Partition function of an Ising antiferromagnet on a random cubic graph

Spins σ = ±1 on sites a to j have H = −ΣJσσ′ over 15 bonds.
J = −1: ac, ad, af, bh, bi, bj, ce, ch, de, di, ej, fg, fj, gh, gi
Bound ln Z at kT = 2.

Bounds are rounded outwards (lower ones down, upper ones up), and the gaps between them come from the printed numbers.

As a trial state, keep only the tree ad, bi, ce, ch, de, ej, fg, gh, gi. Correlations multiply along it, with t = tanh(1/2) = 0.4621, so the other bonds' J⟨σσ⟩ are: ac via de, t³; af via dechg, −t⁶; bh via ig, t³; bj via ighce, −t⁶; di via echg, t⁵; fj via ghce, t⁵. Gibbs–Bogoliubov adds (2t³ + 2t⁵ − 2t⁶)/T to 10 ln 2 + 9 ln cosh(1/2), so ln Z ≥ 8.122. Retuning the tree's correlations gives 8.173, with gh moving most, to −0.62.

If a random tree contains each bond with probability ρ, then H is the mean of tree models with couplings J/ρ, and convexity bounds ln Z from above. With the two trees
ad, af, bi, bj, ce, ch, de, gh, gi
ac, ad, af, bh, di, ej, fg, fj, gh
equally likely, ln Z ≤ 10 ln 2 + 6 ln cosh(1) + 3 ln cosh(1/2) ≤ 9.895. Over all 1,920 spanning trees, ρ is the effective resistance: 283/480 on ac, ad, bh, bi, ce, de, gh, gi; 3/5 on fj; 73/120 on af, bj, ej, fg; 5/8 on ch, di. That gives 9.751.

Any n sites can hold Σρ ≤ n − 1, and within that limit the best ρ evens out |J|/ρ. The densest part is the whole graph, with Σ|J| = 15 for nine tree bonds. So ln Z ≤ 10 ln 2 + 9 ln cosh(5/6) ≤ 9.751, whatever the signs.

Splitting Z by the relative signs of some spins merges them into one, which feels the sum of their fields. Each line bounds one branch's ln Z with its own best ρ, after any constant ΣJσσ′/T among the merged spins.
a = e: field −2c − 2d − f − j; 9 ln 2 + 2 ln cosh(1) + 6 ln cosh(11/12) ≤ 9.337
a = −e: field −f + j; 9 ln 2 + 6 ln cosh(3/4) + 2 ln cosh(1/2) ≤ 8.029
a = e = f: field −2c − 2d − g − 2j; −1/2 + 8 ln 2 + 7 ln cosh(1) ≤ 8.0817
a = e = −f: field −2c − 2d + g; 1/2 + 8 ln 2 + 2 ln cosh(1) + 4 ln cosh(7/8) + ln cosh(1/2) ≤ 8.4012
a = −e = f: field −g; −1/2 + 8 ln 2 + 3 ln cosh(2/3) + 4 ln cosh(1/2) ≤ 6.1481
a = −e = −f: field g + 2j; 1/2 + 8 ln 2 + ln cosh(1) + 4 ln cosh(3/4) + 2 ln cosh(1/2) ≤ 7.7523
a = e = f = h: field −b − 3c − 2d − 2g − 2j; −1/2 + 7 ln 2 + ln cosh(3/2) + 5 ln cosh(11/10) ≤ 7.7672
a = e = f = −h: field b − c − 2d − 2j; −1/2 + 7 ln 2 + 4 ln cosh(1) + 2 ln cosh(1/2) ≤ 6.3274
a = e = −f = h: field −b − 3c − 2d; 1/2 + 7 ln 2 + ln cosh(3/2) + ln cosh(1) + 2 ln cosh(3/4) + 2 ln cosh(1/2) ≤ 7.3981
a = e = −f = −h: field b − c − 2d + 2g; 1/2 + 7 ln 2 + 4 ln cosh(1) + 2 ln cosh(1/2) ≤ 7.3274
a = −e = f = h: field −b − c − 2g; −1/2 + 7 ln 2 + ln cosh(1) + 2 ln cosh(3/4) + 3 ln cosh(1/2) ≤ 5.6627
a = −e = f = −h: field b + c; −1/2 + 7 ln 2 + 6 ln cosh(1/2) ≤ 5.0728
a = −e = −f = h: field −b − c + 2j; 1/2 + 7 ln 2 + 2 ln cosh(1) + 4 ln cosh(1/2) ≤ 6.7001
a = −e = −f = −h: field b + c + 2g + 2j; 1/2 + 7 ln 2 + 4 ln cosh(1) + 2 ln cosh(1/2) ≤ 7.3274
The table sums Z over these branches and those of further splits, giving each its own retuned tree for the lower bound. The spins are picked greedily for the upper bound, in an untimed search. Gaps are relative to ln Z − 10 ln 2, which by enumeration is 1.782.
spins merged | ln Z ≥ | ln Z ≤ | gap | time
ae | 8.380 | 9.577 | 67% | 0.09 s
aef | 8.509 | 9.258 | 42% | 0.1 s
aefh | 8.638 | 9.089 | 25% | 0.2 s
aefhj | 8.676 | 8.857 | 10% | 0.2 s
aefhji | 8.712 | 8.713 | 0.056% | 0.07 s

Of two rings of 4 bonds, none is frustrated; of eight rings of 5 bonds, all are frustrated. Enumeration gives the levels −11 (×4), −9 (×14), −7 (×44), −5 (×104), … and ln Z = 8.713. Bethe's choice ρ = 1 gives 8.733, which the bounds already show to be too high. At other temperatures, without branching, ln Z is bounded as follows.
T | tree ≥ | exact | reweighted ≤
8 | 7.00 | 7.05 | 7.13
4 | 7.21 | 7.40 | 7.70
1 | 12.58 | 12.95 | 16.01
1/2 | 23.40 | 23.45 | 30.71